Levels of a cored logarithmic potential in two dimensions, bounded by its classical partition function

In the continuum in two dimensions, H = −∇² + V(r) (ħ = 1, mass ½), with V(r) = 0.5 ln(1 + r²). Bound the lowest level E for |m| = 0, 1, 2, 4, 5, 7 and 8, from integrals of the Boltzmann factor e^(−tV). Errors, in brackets, are relative to the kinetic energy.

Bounds are rounded outwards (lower ones down, upper ones up). Errors come from the printed numbers, unless stated otherwise.

Dividing out r^|m| makes each of these levels a ground state in D = 2 + 2|m| dimensions. There the classical partition function is Z = cJ/t^(D/2), with J = ∫r^(D−1) e^(−tV) dr and c = 2^(1−D)/Γ(D/2). Golden–Thompson gives e^(−tE) ≤ Z for every t (Symanzik's bound). One can instead bound the kinetic energy by the density's entropy (log-Sobolev), and then use Gibbs' variational principle. That raises the bound to E ≥ (D ln(e/2) − ln Z)/t, which is exact for an oscillator. For comparison, Hardy's inequality gives E ≥ min[V + 0.25(D − 2)²/r²]. From above, ψ = e^(−tV/2) has the energy ⟨V⟩ + 0.25t²⟨V′²⟩, where V′ = r/(1 + r²). Integrals are enclosed in interval arithmetic, and errors are measured from the middle of a validated node count's interval.

For m = 0, D = 2, c = 1/2 and 0.9033 < E < 0.9034, with a kinetic energy near 0.308.
- Symanzik, at t = 4.2: J ≈ 0.4545 and ln Z ≈ −2.917, so E ≥ 0.694 (68%).
- Log-Sobolev, at t = 3.7: J ≈ 0.58824, so tE is at least about 0.6137 + 2.5321, and E ≥ 0.850 (17%). Numerically, Gibbs' step causes 83% of the unrounded error.
- The trial state, at t = 3.6: ⟨V⟩ ≈ 0.6250 and ⟨V′²⟩ ≈ 0.158730, so E ≤ 1.140 (77%).

The log-Sobolev bound in the other sectors:
|m| | c | t | J | ln Z | lower
1 | 1/8 | 5.4 | 0.42017 | −6.3193 | 1.397 (21%)
2 | 1/64 | 7.2 | 0.40064 | −10.9958 | 1.782 (22%)
4 | 1/12288 | 11 | 0.40635 | −22.3064 | 2.306 (21%)
5 | 1/245760 | 13 | 0.36941 | −28.7977 | 2.498 (20%)
7 | 1/165150720 | 17 | 0.31826 | −42.7330 | 2.802 (18%)
8 | 1/5284823040 | 19 | 0.29954 | −50.0936 | 2.927 (18%)

The other two lower bounds, the trial state's upper bound, and the true level with its uncertified kinetic energy:
|m| | Hardy | Symanzik | trial state | E between | ⟨T⟩
1 | 1.024 (109%) | 1.176 (73%) | 2.013 (125%) | 1.4859 and 1.4860 | 0.422
2 | 1.595 (63%) | 1.531 (76%) | 2.701 (176%) | 1.8850 and 1.8851 | 0.463
4 | 2.248 (33%) | 2.027 (78%) | 3.76 (277%) | 2.4091 and 2.4092 | 0.488
5 | 2.465 (27%) | 2.215 (78%) | 4.19 (324%) | 2.5972 and 2.5973 | 0.492
7 | 2.797 (20%) | 2.513 (77%) | 4.93 (411%) | 2.8935 and 2.8936 | 0.495
8 | 2.929 (17%) | 2.636 (76%) | 5.28 (457%) | 3.0144 and 3.0145 | 0.496

Hardy beats Symanzik for |m| = 2, 4, 5, 7 and 8, and also beats log-Sobolev for |m| = 8.